The hyperfine ground state of a quantum dot with 80 nuclei

A spin 1/2, S₁, has H = Σ A S₁·I (model values, MHz) with 6 × ⁷⁵As (I = 3/2, A = 50), 24 × ²⁷Al (I = 5/2, A = 15) and 50 × ⁷¹Ga (I = 3/2, A = 6). Bound the lowest energy E₀.

Bounds are rounded outwards (lower ones down, upper ones up), term by term in the sums for δ and for the coupled state. Errors come from the printed bounds.

E₀ is at least the sum of the minima of H's parts, and for spins a ≤ b a dot product lies between −a(b+1) and ab. Nucleus by nucleus, E₀ ≥ −6×50×(1/2)×(3/2 + 1) − 24×15×(1/2)×(5/2 + 1) − 50×6×(1/2)×(3/2 + 1) = −1380.

Call the groups' total spins S₂ to S₄. A star of bonds has no sign problem, so by Perron–Frobenius the ground state has each at its largest size, K = 6×3/2 = 9 for S₂, 24×5/2 = 60 for S₃ and 50×3/2 = 75 for S₄. Lieb–Mattis gives its total spin, S = |9 + 60 + 75 − 1/2| = 287/2. The collinear state gives E₀ ≤ −(1/2)×(50×9 + 15×60 + 6×75) = −900, and group by group E₀ ≥ −50×(1/2)×(9 + 1) − 15×(1/2)×(60 + 1) − 6×(1/2)×(75 + 1) = −935.5.

Slice the couplings into nested layers, each with one coupling to a sum of spins S(…):
  35 S₁·S₂ ≥ −35×(1/2)×(9 + 1) = −175
  9 S₁·S(2,3) ≥ −9×(1/2)×(69 + 1) = −315
  6 S₁·S(2,3,4) ≥ −6×(1/2)×(144 + 1) = −435
So E₀ ≥ −925.

For spin 1/2 and A > 0 the ground state has every group up and the central spin down, mixed with single flip-flops. Its energy is −ΣAK/2 − δ, where the secular equation reads δ = Σ A²K/(2ΣAK + 2δ − A). Here 2ΣAK = 3600 and A²K = 50²×9 = 22500, 15²×60 = 13500, 6²×75 = 2700. The right side falls with δ, so upper and lower bounds alternate, starting from half the largest A:
  δ ≤ 25 gives δ ≥ 22500/3600 + 13500/3635 + 2700/3644 ≥ 6.25 + 3.71 + 0.74 = 10.7
  δ ≥ 10.7 gives δ ≤ 22500/3571.4 + 13500/3606.4 + 2700/3615.4 ≤ 6.31 + 3.75 + 0.75 = 10.81
  δ ≤ 10.81 gives δ ≥ 22500/3571.62 + 13500/3606.62 + 2700/3615.62 ≥ 6.299 + 3.743 + 0.746 = 10.788
  δ ≥ 10.788 gives δ ≤ 22500/3571.576 + 13500/3606.576 + 2700/3615.576 ≤ 6.3 + 3.744 + 0.747 = 10.791
So E₀ ≥ −(3600/4 + 10.791) = −910.791, and E₀ ≤ −910.788.

From above, couple spins of sizes a and b to c (a ⊗ b → c), step by step. In a coupled state Sᵢ acts as gᵢS(X) (projection theorem), with g = 1 at first. Joining X to Y adds the energy G times the product S(X)·S(Y), where G = Σ A gᵢgⱼ over the bonds between them:
  Align S(2,3) to 69: g = 3/23 for spin 9 and 20/23 for spin 60.
  S₁ with S(2,3), 1/2 ⊗ 69 → 137/2: product (4760.75 − 0.75 − 4830)/2 = −35, G = 50×(3/23) + 15×(20/23) = 450/23, energy −15750/23; g scales by (0.75 − 35)/4760.75 = −1/139 and 140/139.
  S(1,2,3) with S₄, 137/2 ⊗ 75 → 287/2: product (20735.75 − 4760.75 − 5700)/2 = 5137.5, G = 6×(−1/139) = −6/139, energy < −221.76.
So E₀ ≤ −15750/23 − 221.76 < −906.54, with S = 287/2.

Diagonalizing 4 states certifies −910.7897 ≤ E₀ ≤ −910.7896 MHz. Measured from the upper end, and relative to the 10.7896 that it gains below the collinear state, the errors are 4349% for nuclei, 229% for groups, 132% for layers, 0.013% for δ's lower bound on E₀ and 39% for the coupled state. At total Sᶻ = 287/2, ⟨Sᶻ⟩ ≈ −0.494 for S₁, 8.996 for S₂, 59.998 for S₃ and 75.000 for S₄.